Three lower bounds compared for a three-term power-law potential in three dimensions

A particle in three dimensions has H = −∇² + V with V = r⁴ − 2r² − 16/r (ħ²/2m = 1). E₀ is its lowest energy with angular momentum ℓ = 1. Bound E₀ by a solvable potential, by a factorization and by Temple's inequality.

Bounds are rounded outwards (lower ones down, upper ones up), and energy variances are rounded up. Gaps, percentages and ratios of misses come from the rounded numbers as printed.

Writing ψ = rYf(r), with Y a spherical harmonic, makes f a radial function in 5 dimensions, with ∇²f = f″ + 4f′/r and weight r⁴.

The Coulomb potential V₀ = −16/r has levels eₙ = −64/(n + 2)². Since
  V − V₀ + 1 = r⁴ − 2r² + 1 = (r² − 1)² ≥ 0
min–max gives E₀ ≥ −16 − 1 = −17.

For real W(r), integrating ‖f′ + Wf‖² by parts gives H = A†A + U, with A = d/dr + W and U = V + div W − W², where div W = W′ + 4W/r (it is enough to treat f that vanish near r = 0). As A†A ≥ 0, E₀ ≥ inf U, and a number lies under U if the difference can be written with no negative term. With W = br + a, U = r⁴ − (b² + 2)r² − 2abr + 5b − a² + (4a − 16)/r, and inf U is largest near a = 4.01 and b = −0.189. For W = 401/100 − r/5,
  div W = 401/(25r) − 1 and W² = r²/25 − 401r/250 + 160801/10000
  U = r⁴ − 51r²/25 + 401r/250 − 170801/10000 + 1/(25r)
  r(U + 417/25) = r⁵ − 51r³/25 + 401r²/250 − 4001r/10000 + 1/25 = (r − 7/10)²[(r − 1/4)²(r + 64/49) + 291r²/490 + 997r/137200] + 114r³/8575 + 121r²/6125 ≥ 0
so E₀ ≥ −417/25 = −16.68.

Let E₁ be the next level in this sector. With the same comparison to V₀ = −16/r, min–max gives E₁ ≥ −64/9 − 1 = −73/9. If E₁ ≥ ρ, then (H − E₀)(H − ρ) ≥ 0, so a state of mean energy η < ρ and variance σ² gives Temple's bounds η − σ²/(ρ − η) ≤ E₀ ≤ η.

For f = φ = e^(−4r), (H + 16)f = (r⁴ − 2r²)φ. Averaging over the normalized φ², ⟨rⁿ⁺¹⟩/⟨rⁿ⟩ = (n + 5)/8, so ⟨r²⟩ = 15/32, ⟨r⁴⟩ = 105/256, ⟨r⁶⟩ = 4725/8192 and ⟨r⁸⟩ = 155925/131072. Then
  (f, (H + 16)f) = ⟨r⁴ − 2r²⟩ = 105/256 − 15/16 = −135/256
  ‖(H + 16)f‖² = ⟨r⁸ − 4r⁶ + 4r⁴⟩ = 155925/131072 − 4725/2048 + 105/64 = 68565/131072
so η = −16 − 135/256 = −4231/256 and σ² = 68565/131072 − (135/256)² < 0.246. Thus E₀ ≥ −4231/256 − 0.246/(−73/9 + 4231/256) > −16.5566.

So −16.5566 ≤ E₀ ≤ −16.5273, a gap of 0.19% of the kinetic energy (15.7). Numerically (uncertified) E₀ ≈ −16.53827. On the same scale the lower bounds −17.0000, −16.6800 and −16.5566 miss it by 2.9%, 0.90% and 0.12%, and the upper by 0.070%. Here Temple's inequality comes 0.14173/0.01833 ≈ 7.7 times closer than the factorization.